Two biased qubits with ZZ coupling, and one mode with bond coupling

With Pauli matrices X, Y, Z and an untruncated oscillator a, in units of a's quantum,
H = 0.25(X₁ + X₂) + 0.5(Z₁ + Z₂) − 0.5Z₁Z₂ + a†a + 0.8Z₁Z₂(a + a†).
Bound the ground energy E from below, by sums of squares and by constraints on the ground state's moments.

Bounds are rounded outwards (lower ones down, upper ones up). Gaps and percentages come from the printed numbers, unless stated otherwise.

H is real and commutes with the relabelling (2 → 1, 1 → 2). A Ritz state with up to 10 quanta gives E ≤ −2.17160738, which is S ≈ 0.609 below the uncoupled level at −1.5624. Dropping the square A†A with A = 0.8Z₁Z₂ + a leaves −0.64 + 0.25(X₁ + X₂) + 0.5(Z₁ + Z₂) − 0.5Z₁Z₂, so E ≥ −2.2025, a gap of 0.051 S.

Any other squares A†A may be dropped too, if what remains acts on the qubits alone. Letting A combine a, a† and qubit operators of the same symmetry gives −2.1740, closing 92% of that gap. Further terms in A, the best pair first, with the runners-up in brackets:
Z₁Z₂a and Z₁Z₂a†: −2.17172, 99.6% closed (in their place, the pair with X₁X₂a would reach about −2.17391 and that with (X₁a + X₂a) −2.17399).

Allowing every A that is linear in the oscillator is the same as minimizing ⟨H⟩ over moments of degree 2 with all ⟨A†A⟩ ≥ 0, and gives −2.171621. An eigenstate also has ⟨[H, O]⟩ = 0, which that optimum violates. Of the most violated cases, these four gain most, with shares from unrounded bounds:
[H, X₁X₂a²] = 1.6Y₁Y₂a − 2X₁X₂a² + i(X₁Y₂a² + Y₁X₂a²) has the mean −0.0036. Imposed alone, it closes 15% of what is left.
[H, iX₁Y₂a²] = −1.6iY₁X₂a + X₁X₂a² − Y₁Y₂a² − 2iX₁Y₂a² − 0.5X₁Z₂a² has the mean 0.0030. Imposed alone, it closes 8.2% of what is left.
[H, Y₁Y₂a²] = 1.6X₁X₂a − i(X₁Y₂a² + Y₁X₂a²) − 2Y₁Y₂a² + 0.5i(Y₁Z₂a² + Z₁Y₂a²) has the mean 0.0024. Imposed alone, it closes 7.9% of what is left.
[H, X₁Z₂a] = 0.8iY₁ − iY₁a − 0.5iX₁Y₂a − X₁Z₂a + iY₁Z₂a + 1.6i(Y₁a² + Y₁a†a) has the mean 0.0018. Imposed alone, it closes 7.7% of what is left.
A ground state has ⟨O†[H, O]⟩ ≥ 0 as well, since O cannot lower its energy. One case limits the fourth moment:
O = a²: ⟨1.6Z₁Z₂a†²a + 2a†²a²⟩ ≤ 0.

In the table O runs over the products whose commutator fits the degree, and ⟨Oᵢ†[H, Oⱼ]⟩ is a positive matrix.
constraints | moments | lower bound | gap/S | time
degree 2: squares | 33 | −2.171621 | 2.2e-5 | 20 ms
and [H, O] | 33 | −2.1716102 | 4.6e-6 | 20 ms
and O†[H, O] | 33 | −2.17160748* | 1.6e-7 | 60 ms
degree 4: squares alone | 80 | −2.171621 | 2.2e-5 | 40 ms
and O†[H, O] for O = a² | 80 | −2.1716093 | 3.2e-6 | 40 ms
and [H, O] | 80 | −2.17160794 | 9.2e-7 | 50 ms
and O†[H, O] | 80 | −2.17160740* | 3.3e-8 | 0.2 s
*Proved, but the solver was too inaccurate to tell whether these constraints give more.
Squares of degree 4 alone gain nothing, as their quartic terms cannot cancel. The solver's residuals are bounded with the ground state's ‖aᵏψ‖ ≤ 0.8ᵏ, which follows from taking those powers for O. Maximizing ⟨H⟩ under the last row's constraints gives E ≤ −2.1716073 with no trial state.

With ⟨H⟩ held below the Ritz bound, the sixth row encloses these moments of the equal mixture of ground states:
moment | first row's optimum (uncertified) | proved
⟨X₁⟩ | −0.128 | [−0.1280, −0.1279]
⟨Z₁⟩ | −0.990 | [−0.9904, −0.9903]
⟨Z₁Z₂⟩ | 0.982 | [0.9816, 0.9817]
⟨Z₁Z₂a⟩ | −0.778 | [−0.7780, −0.7779]
⟨a²⟩ | 0.622 | [0.6223, 0.6224]
⟨a†a⟩ | 0.618 | [0.6182, 0.6183]